Blume–Emery–Griffiths model on the oblique lattice, with J₁, J₂, J₃, J₄, K₁ and D

The infinite oblique lattice consists of the integer points (x, y), with metric R² = 3x² + 2xy + 4y². Each site has a spin S = 0 or ±1, and H = Σ J SᵢSⱼ + Σ K Sᵢ²Sⱼ² + Σ D Sᵢ², counting each pair once, with couplings labelled by symmetry class.

class | R² | example | pairs per site
1 | 3 | (0,0) to (1,0) | 1
2 | 4 | (0,0) to (0,1) | 1
3 | 5 | (1,0) to (0,1) | 1
4 | 9 | (0,0) to (1,1) | 1

Bound the ground-state energy per site, E₀, for (J₁, J₂, J₃, J₄, K₁, D) = (8, −4, −6, 3, 7, 1), (3, −1, −3, 3, 1, 1), (−3, 1, 3, −3, 1, 1) and (−3, −2, 2, 2, 2, 2).

With spatial averages Q = ⟨S²⟩, C = ⟨SᵢSⱼ⟩ and X = ⟨Sᵢ²Sⱼ²⟩, the energy per site is E = J₁C₁ + J₂C₂ + J₃C₃ + J₄C₄ + K₁X₁ + DQ. An inequality that holds in every state of a small cluster can be averaged over all the cluster's symmetry images. That makes it a linear constraint on these moments in any configuration, periodic or not. Below, a, b, c, … are the values on a cluster's sites, in order, and brackets give the classes of their pairs. Each step adds a constraint that the last optimum violates, and minimizes E again. The steps were picked from a wider search, with the final certificate known.

For (8, −4, −6, 3, 7, 1), E = Q + 8C₁ − 4C₂ − 6C₃ + 3C₄ + 7X₁. Term by term, E ≥ −21 at the moments (Q, C₁, C₂, C₃, C₄, X₁) = (0, −1, 1, 1, −1, 0).
On the pair a (0,0), b (0,1) [in class 2], the integer N = a−b has ⟨N⟩ = 0 and ⟨N²⟩ = 2Q − 2C₂, so N(N−1) ≥ 0 gives L₁ = Q − C₂ ≥ 0. It was −1 at the last optimum; now linear programming gives E ≥ −20 at (1, −1, 1, 1, −1, 0).
On (0,0), (1,0) [in class 1], ab + a²b² ≥ 0 in all 3² states, so L₂ = C₁ + X₁ ≥ 0. It was −1; now E ≥ −13 at (1, −1, 1, 1, −1, 1).
On the triangle a (0,0), b (1,0), c (0,1) [ab in class 1; ac in 2; bc in 3], (a+b−2c)(a+b−2c−1) ≥ 0 gives L₃ = 3Q + C₁ − 2C₂ − 2C₃ ≥ 0. It was −2; now E ≥ −10 at (1, 0, 1/2, 1, −1, 0).
On the sites of L₂, −a² − b² + a²b² ≥ −1 in all 3² states, so L₄ = 1 − 2Q + X₁ ≥ 0. It was −1; now E ≥ −9 at (1, −1, 0, 1, −1, 1).
On the sites of L₃, (a+2b−3c)(a+2b−3c−1) ≥ 0 gives L₅ = 7Q + 2C₁ − 3C₂ − 6C₃ ≥ 0. It was −1; now E ≥ −25/3 at (1, −1, 1/3, 2/3, −1, 1).
On the sites of L₃, a² + b² + ab − ac − bc − a²b² ≥ 0 in all 3³ states, so L₆ = 2Q + C₁ − C₂ − C₃ − X₁ ≥ 0. It was −1; now E ≥ −101/15 at (3/5, −1/5, 1/3, 7/15, −1, 1/5).
On (0,0), (1,1) [in class 4], a² + b² + 2ab ≥ 0 in all 3² states, so L₇ = Q + C₄ ≥ 0. It was −2/5; now E ≥ −53/9 at (7/9, −5/9, −5/9, 1, −7/9, 5/9).
On the sites of L₃, b² + c² + ab − ac − 2bc ≥ 0 in all 3³ states, so L₈ = 2Q + C₁ − C₂ − 2C₃ ≥ 0. It was −4/9; now E ≥ −5 at (3/5, −1/5, 3/5, 1/5, −3/5, 1/5).
The certificate is E + 5 = 4L₂ + 5L₄ + 2L₆ + 3L₇ + 2L₈, in which no term is negative. From above, a search of periodic cells suggests S = −1 where 2x + y ≡ 0, 1 mod 6; S = +1 for 3, 4; otherwise S = 0 (6-site cell). Per cell SᵢSⱼ sums to −2 over 6, 2 over 6, 2 over 6 and −4 over 6 pairs, and the moments are (2/3, −1/3, 1/3, 1/3, −2/3, 1/3), so E₀ = −5.
Relative to the ordering energy (a uniformly random configuration’s energy minus this one’s), 34/9 + 5 = 79/9, the gap went 182%, 171%, 91%, 57%, 46%, 38%, 20%, 10%, 0, and dropping one constraint reopens it to 46% (L₂), 46% (L₄), 23% (L₆), 14% (L₇) or 10% (L₈). The simpler choice of S = −1 where x + y ≡ 0 mod 3; S = +1 for 2; otherwise S = 0 (3-site cell) has moments (2/3, −1/3, −1/3, 2/3, −1/3, 1/3), so the certificate's nonzero terms are L₆ = 1/3 and L₇ = 1/3, and it lies 2·(1/3) + 3·(1/3) = 5/3 above the lower bound.

For (3, −1, −3, 3, 1, 1), E = Q + 3C₁ − C₂ − 3C₃ + 3C₄ + X₁. With L₁ to L₈, E ≥ −6 at (1, −1, −1, 1, −1, 1).
On (0,0), (1,0), (1,1) [ab in 1; bc in 2; ac in 4], a² + c² + ab + 2ac + bc ≥ 0 in all 3³ states, so L₉ = 2Q + C₁ + C₂ + 2C₄ ≥ 0. It was −2; now E ≥ −4 at (1, 0, 0, 1, −1, 1).
The certificate is E + 4 = (5/2)L₄ + L₆ + L₈ + L₉ + (1 + C₄) + (1/2)(1 − X₁). Take S = −1 where x + y ≡ 0, 1 mod 4; otherwise S = +1 (4-site cell). Per cell SᵢSⱼ sums to 0 over 4, 0 over 4, 4 over 4 and −4 over 4 pairs, which matches the optimum, so E₀ = −4.
Relative to the ordering energy, 10/9 + 4 = 46/9, the gap went 39%, 0, and dropping one constraint reopens it to 20% (L₄), 20% (L₆) or 39% (L₉). Dropping just L₈ costs nothing. For general couplings the multipliers are (2J₁ − D)/2 on L₄, J₁ − J₂ + J₃ on L₆, (J₂ − J₁ − 2J₃)/2 on L₈, (J₁ + J₂)/2 on L₉, J₄ − J₁ − J₂ on (1 + C₄) and (2J₂ − 2J₃ − 2K₁ − D)/2 on (1 − X₁). Varying J₄ alone, the proof holds for J₄ ≥ 2.

For (−3, 1, 3, −3, 1, 1), E = Q − 3C₁ + C₂ + 3C₃ − 3C₄ + X₁. With L₁ to L₉, E ≥ −10 at (0, 1, −1, −1, 1, 0).
On the sites of L₇, (a−b)(a−b−1) ≥ 0 gives L₁₀ = Q − C₄ ≥ 0. It was −1; now E ≥ −8 at (1/2, 1, −1, −1, 1/2, 0).
On (1,0), (0,1) [in class 3], a² + b² + 2ab ≥ 0 in all 3² states, so L₁₁ = Q + C₃ ≥ 0. It was −1/2, but (1, 1, −1, −1, 1, 1) still reaches −8.
On the sites of L₉, (b+c−2a)(b+c−2a−1) ≥ 0 gives L₁₂ = 3Q − 2C₁ + C₂ − 2C₄ ≥ 0. It was −2; now E ≥ −6 at (1, 1, 1, −1, 1, 1).
On the sites of L₃, (3a−2b−c)(3a−2b−c−1) ≥ 0 gives L₁₃ = 7Q − 6C₁ − 3C₂ + 2C₃ ≥ 0. It was −4; now E ≥ −17/3 at (1, 2/3, 1/3, −1, 1, 1).
On the sites of L₉, (b+2c−3a)(b+2c−3a−1) ≥ 0 gives L₁₄ = 7Q − 3C₁ + 2C₂ − 6C₄ ≥ 0. It was −1/3; now E ≥ −28/5 at (1, 11/15, 1/5, −1, 13/15, 1).
On the sites of L₉, a² + b² − ab − ac + bc − a²b² ≥ 0 in all 3³ states, so L₁₅ = 2Q − C₁ + C₂ − C₄ − X₁ ≥ 0. It was −2/5; now E ≥ −46/9 at (1, 5/9, 5/9, −1, 1, 1).
On the sites of L₃, a² + b² − ab − ac + bc − a²b² ≥ 0 in all 3³ states, so L₁₆ = 2Q − C₁ − C₂ + C₃ − X₁ ≥ 0. It was −10/9; now E ≥ −4 at (3/4, 1/4, 0, −3/4, 3/4, 1/2).
The certificate is E + 4 = 4L₄ + L₁₀ + 2L₁₁ + 2L₁₅ + L₁₆. Take S = −1 where x − y ≡ 0, 1 mod 4; otherwise S = +1 (4-site cell). Per cell SᵢSⱼ sums to 0 over 4, 0 over 4, −4 over 4 and 4 over 4 pairs, and the moments are (1, 0, 0, −1, 1, 1), so E₀ = −4.
Relative to the ordering energy, 10/9 + 4 = 46/9, the gap went 117%, 78%, 78%, 39%, 33%, 31%, 22%, 0, and dropping one constraint reopens it to 51% (L₄), 2.6% (L₁₀), 14% (L₁₁), 24% (L₁₅) or 22% (L₁₆). The simpler choice of S = −1 where y ≡ 0 mod 2; otherwise S = +1 (2-site cell) has moments (1, 1, −1, −1, −1, 1), so the certificate's nonzero term is L₁₀ = 2, and it lies 2 above the lower bound.

For (−3, −2, 2, 2, 2, 2), E = 2Q − 3C₁ − 2C₂ + 2C₃ + 2C₄ + 2X₁. With L₁ to L₁₆, E ≥ −7/3 at (1/2, 1/3, 1/6, −1/2, −1/2, 0).
On the sites of L₂, −ab + a²b² ≥ 0 in all 3² states, so L₁₇ = −C₁ + X₁ ≥ 0. It was −1/3; now E ≥ −2 at (1/2, 0, 1/2, −1/2, −1/2, 0).
On the sites of L₉, a² + c² − ab + 2ac − bc ≥ 0 in all 3³ states, so L₁₈ = 2Q − C₁ − C₂ + 2C₄ ≥ 0. It was −1/2; now E ≥ −3/2 at (1/2, 0, 1/2, −1/2, −1/4, 0).
On the sites of L₃, b² + c² − ab − ac + 2bc ≥ 0 in all 3³ states, so L₁₉ = 2Q − C₁ − C₂ + 2C₃ ≥ 0. It was −1/2; now E ≥ −1 at (1/2, 0, 1/2, −1/4, −1/4, 0).
The certificate is E + 1 = L₄ + L₁₇ + L₁₈ + L₁₉. Take S = −1 where y ≡ 0 mod 2; otherwise S = +1 (2-site cell). Per cell SᵢSⱼ sums to 2 over 2, −2 over 2, −2 over 2 and −2 over 2 pairs, and the moments are (1, 1, −1, −1, −1, 1), so E₀ = −1.
Relative to the ordering energy, 20/9 + 1 = 29/9, the gap went 41%, 31%, 16%, 0, and dropping one constraint reopens it to 31% (L₄), 24% (L₁₇), 25% (L₁₈) or 16% (L₁₉). The simpler choice of S = 0 everywhere has moments (0, 0, 0, 0, 0, 0), so the certificate's nonzero term is L₄ = 1, and it lies 1 above the lower bound.

The searches whose results were kept took 0.3 s.